Two unequal rooms joined by one door

The hard box 0 < x < 16, 0 < y < 6 has a thin hard wall at x = 9, open for 0 < y < 1. Bound the lowest levels of the continuum −∇².

Bounds, including those on the lowest level's shift, are rounded outwards (lower ones down, upper ones up). Gaps, percentages and the shift come from the printed numbers.

Without the wall, the first levels are 73π²/2304 = 0.3127 and 25π²/576 = 0.4284. With the door shut, the first is 13π²/324 = 0.39600265. At energy E, the mode sin qy with q = mπ/6 has κ = √(q² − E), and with unit value at the wall and zero at both ends, its slope drops there by D = κ(coth 9κ + coth 7κ).

Weinstein's method lowers the levels by relaxing ψ = 0 on the wall to the single condition ∫gψ dy = 0. Take g = 4 on (1, 1.25) and 3 on (1.25, 6), so that G = ∫g sin qy dy = [4 cos(q) − cos(5q/4) − 3 cos(6q)]/q. At E = 0.394:

m | κ | D | G | G²/D ≤
1 | 0.3461854i | −13.747 | 10.8303 | −8.532
2 | 0.83823 | 1.6765 | −1.2021 | 0.862
3 | 1.440 | 2.880 | 2.1535 | 1.611
4 | 1.998 | 3.996 | −1.9738 | 0.975
5 | 2.5416 | 5.083 | 0.201 | 0.008
6 | 3.078 | 6.156 | −2.003 | 0.652
7 | 3.611 | 7.222 | −0.091 | 0.002
8 | 4.1415 | 8.283 | −1.313 | 0.209
9 | 4.6704 | 9.341 | 0.441 | 0.021
10 | 5.198 | 10.40 | −0.375 | 0.014

The later terms add at most 0.332, for a total of at most −3.846. A negative total means that the constraint removes the one level below E, so λ₁ ≥ 0.394. From above, let ψ solve −∇²ψ = Eψ in each room. Across the door it is piecewise linear, with 0 at the ends and 1 at 0.5. Its transform is F = [4 sin(q/2) − 2 sin(q)]/q². At E = 0.396:

m | κ | D | F | F²D ≤
1 | 0.349062061i | −10235 | 0.12867 | −169.4
2 | 0.8370 | 1.674 | 0.244 | 0.1
3 | 1.439 | 2.878 | 0.336 | 0.4
4 | 1.9976 | 3.995 | 0.395 | 0.7
5 | 2.541 | 5.082 | 0.418 | 0.9
6 | 3.078 | 6.156 | 0.405 | 1.1
7 | 3.611 | 7.222 | 0.362 | 1.0
8 | 4.1413 | 8.283 | 0.296 | 0.8
9 | 4.670 | 9.340 | 0.217 | 0.5
10 | 5.198 | 10.40 | 0.136 | 0.2

The later terms add at most 0.6, for a total of at most −163.1. This has the sign of ∫|∇ψ|² − Eψ², so λ₁ ≤ 0.396. With several functions of each kind the sums become matrices, whose negative eigenvalues count the levels. The first row below starts afresh, with a constant g on each piece of wall and a single hat function in each door, and later rows subdivide these, most finely near the wall's tips.

functions g, ψ | λ₁ | λ₂ | λ₃ | λ₄ | λ₁'s gap/shift | time
1, 1 | 0.3948 to 0.3960 | 0.4732 to 0.4755 | 0.7564 to 0.7613 | 1.062 to 1.080 | 1002% | 0.1 s
4, 2 | 0.39546 to 0.39591 | 0.4744 to 0.4754 | 0.7593 to 0.7612 | 1.074 to 1.079 | 376% | 0.1 s
8, 5 | 0.395839 to 0.395887 | 0.4752 to 0.4754 | 0.7608 to 0.7611 | 1.078 to 1.079 | 40% | 0.1 s
16, 12 | 0.3958766 to 0.3958828 | 0.4753 to 0.4754 | 0.7610 to 0.7611 | 1.078 to 1.079 | 5.2% | 0.2 s

The shift of λ₁ from the shut room is 0.0001198 to 0.0001261, and the table divides by the first. That is 0.1% of what removing the wall would give, with 17% of it open.